The magnetization curve of the spin-2 XXZ chain with single-ion anisotropy

Each site n ∈ ℤ has a spin Sₙ of length 2 (ħ = 1), and

H = H₀ − h Sᶻ_total, with H₀ = Σₙ [SˣₙSˣₙ₊₁ + SʸₙSʸₙ₊₁ − 0.5 SᶻₙSᶻₙ₊₁ + (Sᶻₙ)²].

Bound M, the ground state's Sᶻ per site, for h ≥ 0.

Bounds on energies, M and h are rounded outwards (lower ones down, upper ones up). Widths come from the printed bounds.

Let e(h) be the ground-state energy per site. At h = 3.2, the translates of

K = 0.5 (Sˣ₁Sˣ₂ + Sʸ₁Sʸ₂) + 0.5 (Sˣ₂Sˣ₃ + Sʸ₂Sʸ₃) − 0.25 Sᶻ₁Sᶻ₂ − 0.25 Sᶻ₂Sᶻ₃ + 0.17 (Sᶻ₁)² + 0.66 (Sᶻ₂)² + 0.17 (Sᶻ₃)² − 0.64 Sᶻ₁ − 1.92 Sᶻ₂ − 0.64 Sᶻ₃

add up to H. The lowest sectors of K begin at −5.064 for total Sᶻ = 2 (15 states), −5.3222 for 3 (10), −5.320 for 4 (6) and −5.038 for 5 (3). So e(3.2) ≥ −5.323.

Below, L ≤ e comes in the same way from clusters of up to five spins, with optimized weights. These are separate certificates, which are not printed, and L(3.2) = −5.262 improves on the bound from K. A matrix-product state with ⟨H₀⟩ ≤ ε and magnetization m (both rounded safely) gives e ≤ U = ε − hm, rounded up. Reversing all spins shows that M ≥ 0 for h > 0. A ground state at h is a trial state at h′, so (h′ − h)M ≤ U(h) − L(h′), and the best h′ on each side gives the last column. A cluster certificate proves M = 2 for h > 5.001.

h | ε | m | U | L | proved M
0 | −3.3215 | 0 | −3.3215 | −3.392 | within ±0.23
0.4 | −3.2922 | 0.1464 | −3.3507 | −3.417 | 0 to 0.38
0.8 | −3.2042 | 0.2931 | −3.4386 | −3.501 | 0.05 to 0.53
1.2 | −3.0572 | 0.4401 | −3.5853 | −3.652 | 0.21 to 0.67
1.6 | −2.8508 | 0.5875 | −3.7908 | −3.857 | 0.36 to 0.81
2 | −2.5842 | 0.7356 | −4.0554 | −4.114 | 0.50 to 0.95
2.4 | −2.2566 | 0.8845 | −4.3794 | −4.435 | 0.66 to 1.11
2.8 | −1.8659 | 1.0347 | −4.763 | −4.821 | 0.82 to 1.25
3.2 | −1.4094 | 1.1869 | −5.2074 | −5.262 | 0.96 to 1.38
3.6 | −0.8822 | 1.3419 | −5.713 | −5.757 | 1.12 to 1.51
4 | −0.277 | 1.5011 | −6.2814 | −6.317 | 1.31 to 1.67
4.4 | 0.4232 | 1.6678 | −6.9151 | −6.948 | 1.49 to 1.82
4.8 | 1.2706 | 1.8517 | −7.6175 | −7.64001 | 1.67 to 1.96
5.2 | 2 | 2 | −8.4 | −8.4 | 2

The trial magnetization rises at every step of this grid until it saturates.

At h = 2.4, the rows 2 and 3.2 give (−4.114 + 4.3794)/0.4 ≤ M ≤ (−4.3794 + 5.262)/0.8. That interval depends on the cluster as follows. The row S₁S₂S₃ beats the −5.323 of K on the same cluster, because K has simple weights in place of the optimal ones.

cluster | L(2) | L(3.2) | M(2.4) | width, as a part of saturation | time
S₁S₂ | −4.373 | −5.495 | 0.01 to 1.40 | 70% | 0.05 s
S₁S₂S₃ | −4.226 | −5.322 | 0.38 to 1.18 | 40% | 0.1 s
S₁…S₄ | −4.155 | −5.283 | 0.56 to 1.13 | 29% | 0.4 s
up to 5 spins | −4.114 | −5.262 | 0.66 to 1.11 | 23% | 2 s

The rounded table can't prove an exactly flat plateau, but it limits how wide one can be. A state of magnetization M has ⟨H₀⟩ ≥ L + hM for every row of the first table. To be a ground state it must lie at or below every trial energy, which is possible only between the fields listed here for chosen values of M.

M | ⟨H₀⟩ ≥ | lowest h | highest h
0 | −3.392 | 0 | (−3.2042 + 3.392)/0.2931 ≤ 0.65
1 | −2.021 | (−2.021 + 2.5842)/(1 − 0.7356) ≥ 2.13 | (−1.4094 + 2.021)/(1.1869 − 1) ≤ 3.28